Intermediate Hamiltonians for a sum of inverse powers

In the continuum in three dimensions, H = −∇² + V(r) (ħ = 1, mass ½), with V(r) = −6/r + 2/r⁴. Bound the lowest level E with ℓ = 0 and with ℓ = 1, by splitting off a solvable Coulomb Hamiltonian H₀ and projecting the rest on N functions. Errors, in brackets, are relative to the binding energy.

Bounds are rounded outwards (lower ones down, upper ones up), and the Sturmians' κ and Z in the safe direction. Errors come from the printed numbers.

Write H = H₀ + W with W > 0. By Cauchy–Schwarz, W ≥ Σ|i⟩(B⁻¹)ᵢⱼ⟨j| for any N functions, where Bᵢⱼ = ⟨i|1/W|j⟩. Bazley takes H₀'s lowest eigenstates, so the levels are bounded below by those of an N×N matrix, but capped at the first level of H₀ that is left out. Ritz's upper bound uses ⟨i|W|j⟩ in place of B⁻¹. Integrals and eigenvalues are enclosed in interval arithmetic, and errors are measured from the middle of a validated node count's interval. The tables give that matrix's lowest eigenvalue (the lower end of its enclosure), the cap, and the resulting bounds.

For ℓ = 0, −2.189510 < E < −2.189509, and the next level is between −0.9868 and −0.9867. The base potential −6/r leaves W = 2/r⁴. H₀'s levels begin −9, −9/4 and −1, and its first two reduced radial functions are r e^(−3r) and (1 − 3r/2)r e^(−3r/2). In the first, ⟨1/W⟩ = 5/36 ≈ 0.1388889, whose inverse 7.20000 replaces a ⟨W⟩ that diverges. For N = 2, with normalized functions, B ≈ [[0.138889, −0.490493], [−0.490493, 17.7778]] and B⁻¹ ≈ [[7.97727, 0.220094], [0.220094, 0.0623224]].
N | matrix's lowest | cap | lower | Ritz | lower, next level
1 | −1.800 | −9/4 | −2.250 (2.8%) | infinite | −2.25 (128%)
2 | −2.2279 | −1 | −2.228 (1.8%) | not tried | −1.000 (1.3%)
3 | −2.2266 | −9/16 | −2.227 (1.7%) | not tried | −1.000 (1.3%)
4 | −2.2262 | −0.36 | −2.227 (1.7%) | not tried | −1.000 (1.3%)
6 | −2.2259 | −9/49 | −2.226 (1.7%) | not tried | −1.000 (1.3%)
The cap sets the lower bound on E at N = 1.

The deeper base −18/r, tuned for N = 6, has the levels −81, −81/4 and −9. In its lowest state, ⟨1/W⟩ ≈ 0.0012498926, whose inverse 800.069 replaces a ⟨W⟩ that diverges. For N = 2, with normalized functions, B ≈ [[0.001249893, −0.002585951], [−0.002585951, 0.03727137]] and B⁻¹ ≈ [[934.164, 64.8139], [64.8139, 31.3271]].
N | matrix's lowest | cap | lower | Ritz | lower, next level
1 | 719.1 | −81/4 | −20.3 (827%) | infinite | −20.3 (1960%)
2 | 6.118 | −9 | −9.00 (311%) | not tried | −9.00 (812%)
3 | −1.941 | −81/16 | −5.07 (132%) | not tried | −5.07 (414%)
4 | −2.1894969 | −3.24 | −3.24 (48%) | not tried | −3.24 (228%)
6 | −2.190010 | −81/49 | −2.19001 (0.023%) | not tried | −1.654 (68%)
The cap sets the lower bound on E at N = 1, 2, 3 and 4.

Bound Coulomb states are not complete, but the Sturmians Sₙ, which are r e^(−κr) times Laguerre polynomials orthonormal in the weight 1/r, are. With a base −Z/r, they make H₀ + κ² diagonal, with entries 2κ(n + 1) − Z for n = 0, 1, …. Projecting W on Sₙ/r then proves E ≥ −κ² if that diagonal plus B⁻¹ is positive, and no omitted entry is negative. Any Z ≥ 6 keeps W positive, and Z is taken about as large as the omitted entries allow. The Ritz column uses its own κ, at which −κ² is its result. For N = 1, κ = 1.531 and Z = 6.11 give the entries −3.048 and 0.014, and B⁻¹ ≈ 3.05328 lifts the first to 0.0053. For N = 2, κ = 1.4895 and Z = 8.9 give the entries −5.921, −2.942 and 0.037. Then B ≈ [[0.10388835, −0.094493847], [−0.094493847, 0.20247090]], and the sum [[10.80483, 7.806002], [7.806002, 5.640069]] has determinant 0.0063.
N | κ | Z | lower | Sturmian Ritz | time
1 | 1.531 | 6.11 | −2.35 (7.3%) | infinite | 80 ms
2 | 1.4895 | 8.9 | −2.219 (1.3%) | not tried | 0.2 s
3 | 1.4819 | 11.8 | −2.1961 (0.30%) | not tried | 0.4 s
4 | 1.48028 | 14.8 | −2.1913 (0.082%) | not tried | 0.5 s
6 | 1.47992 | 20 | −2.19017 (0.030%) | not tried | 1 s
From below, these Sturmians don't beat the best result with six bound states.

For ℓ = 1, −1.590511 < E < −1.590510, and the next level is between −0.785378 and −0.785377. With the base −6/r, H₀'s levels begin −9/4, −1 and −9/16, and its first two reduced radial functions are r²e^(−3r/2) and (1 − r/2)r²e^(−r). In the first, ⟨1/W⟩ = 280/27 ≈ 10.37037, whose inverse 0.0964286 replaces ⟨W⟩ = 27/4 = 6.75. For N = 2, with normalized functions, B ≈ [[10.3704, −25.3672], [−25.3672, 297.500]] and B⁻¹ ≈ [[0.121841, 0.0103892], [0.0103892, 0.00424721]].
N | matrix's lowest | cap | lower | Ritz | lower, next level
1 | −2.154 | −1 | −2.16 (36%) | 4.50 (383%) | −1.000 (27%)
2 | −2.128 | −9/16 | −2.13 (34%) | −1.31 (18%) | −0.996 (27%)
3 | −2.118 | −0.36 | −2.12 (33%) | −1.35 (15%) | −0.994 (27%)
4 | −2.112 | −1/4 | −2.12 (33%) | −1.36 (14%) | −0.993 (26%)
6 | −2.107 | −9/64 | −2.11 (33%) | −1.38 (13%) | −0.992 (26%)

The deeper base −12/r, tuned for N = 6, has the levels −9, −4 and −9/4. In its lowest state, ⟨1/W⟩ ≈ 0.0917537, whose inverse 10.8987 replaces ⟨W⟩ = 117. For N = 2, with normalized functions, B ≈ [[0.0917537, −0.0581800], [−0.0581800, 0.330024]] and B⁻¹ ≈ [[12.2704, 2.16315], [2.16315, 3.41142]].
N | matrix's lowest | cap | lower | Ritz | lower, next level
1 | 1.899 | −4 | −4.00 (151%) | 108 (6890%) | −4.00 (409%)
2 | −1.5577 | −9/4 | −2.25 (41%) | −1.45 (8.8%) | −2.25 (186%)
3 | −1.59159 | −1.44 | −1.5916 (0.069%) | −1.5834 (0.45%) | −1.440 (83%)
4 | −1.59152 | −1 | −1.5916 (0.069%) | −1.5850 (0.35%) | −1.000 (27%)
6 | −1.591343 | −9/16 | −1.59135 (0.053%) | −1.5858 (0.30%) | −0.78589 (0.065%)
The cap sets the lower bound on E at N = 1 and 2.

With Sturmians, the entries are 2κ(n + 2) − Z. For N = 1, κ = 1.272 and Z = 7.6 give the entries −2.512 and 0.032, and B⁻¹ ≈ 2.51599 lifts the first to 0.0040. For N = 2, κ = 1.2625 and Z = 10 give the entries −4.95, −2.425 and 0.1. Then B ≈ [[0.19231906, −0.046256930], [−0.046256930, 0.19142820]], and the sum [[0.570547, 1.33399], [1.33399, 3.12124]] has determinant 0.0013.
N | κ | Z | lower | Sturmian Ritz | time
1 | 1.272 | 7.6 | −1.618 (1.7%) | −0.88 (45%) | 90 ms
2 | 1.2625 | 10 | −1.5940 (0.22%) | −1.560 (1.9%) | 0.2 s
3 | 1.26153 | 12.6 | −1.59146 (0.060%) | −1.577 (0.85%) | 0.5 s
4 | 1.26141 | 15.1 | −1.59116 (0.041%) | −1.577 (0.85%) | 0.7 s
6 | 1.26129 | 20 | −1.59086 (0.022%) | −1.5830 (0.47%) | 1.0 s
From below, four Sturmians beat the best result with six bound states.